Elementary eigenfunctions of an electron and the charges 7 and −5 at E = −2

An electron in ℝ³ has H = −½Δ − 7/r_A + 5/r_B in atomic units, with A and B fixed R apart. In ξ = (r_A+r_B)/R and η = (r_B−r_A)/R, some eigenfunctions are an exponential times a polynomial. At which distances does that happen for axial angular momentum 0 and energy −2? Which levels are these, and what bounds follow at other R?

Bounds are rounded outwards (lower ones down, upper ones up). Slacks come from the printed bounds.

Put p = R and ψ = f(ξ)g(η). Then 2r_Ar_B(H + 2) acts on fg as X + Y, where
X = −(ξ²−1)∂² − 2ξ∂ + p²(ξ²−1) − 2pξ and Y = −(1−η²)∂² + 2η∂ + p²(1−η²) − 12pη,
the last coefficients being R times the charges' sum 2 and difference 12. A solution needs Xf = αf and Yg = −αg. With s = ξ − 1, X acts as follows on the powers of s that multiply e^(−ps):
1 → 0.
So it keeps polynomials of degree 0. In w = −η − 1, −Y has the same form, and keeps those of degree 5:
1 → −10p − 10pw,
w → −2 + (−6p − 2)w − 8pw²,
w² → −8w + (−2p − 6)w² − 6pw³,
w³ → −18w² + (2p − 12)w³ − 4pw⁴,
w⁴ → −32w³ + (6p − 20)w⁴ − 2pw⁵,
w⁵ → −50w⁴ + (10p − 30)w⁵.

The constant forces α = 0. The leading minors of minus the 6×6 tridiagonal matrix are
10p,
60p²,
120p³ − 280p²,
−240p⁴ − 4480p³ − 3360p²,
1440p⁵ + 6720p⁴ − 33600p³ − 67200p²,
−14400p⁶ + 985600p⁴ − 2016000p².
The last vanishes, for p ≠ 0, exactly when 9p⁴ − 616p² + 1260 = 0. That has 2 positive roots. The zeros of f on ξ > 1 and of g on |η| < 1 then say which level it is, by Sturm's theorem, and it is named after its united-atom limit.

p ≈ 1.453, R₀ in [1.4527, 1.4528], α = 0: f ≈ e^(−pξ) has no node and g ≈ (η+5.05)(η+3.08)(η+1.86)(η+1.17)(η−0.83)e^(pη) has one node, so this is 2pσ.
p ≈ 8.145, R₀ in [8.1445, 8.1446], α = 0: f ≈ e^(−pξ) has no node and g ≈ (η+1.45)(η+1.16)(η+1.03)(η−0.83)(η−0.97)e^(pη) has 2 nodes, so this is 3dσ.

By the virial theorem the product RE falls along a level as R grows. So (−2)R₀/R is a lower bound at every R < R₀, and an upper bound at every R > R₀. Here it is beside enclosures from long Laguerre and Legendre series with proved tails, the slack being its distance from their nearer end:
level | R | bound | enclosure | slack/(−E)
2pσ | 1.4 | E ≥ −2.076 | [−1.863, −1.862] | 11%
2pσ | 1.5 | E ≤ −1.936 | [−2.120, −2.119] | 8.6%
3dσ | 8 | E ≥ −2.037 | [−1.985, −1.984] | 2.6%
3dσ | 8.5 | E ≤ −1.916 | [−2.035, −2.034] | 5.8%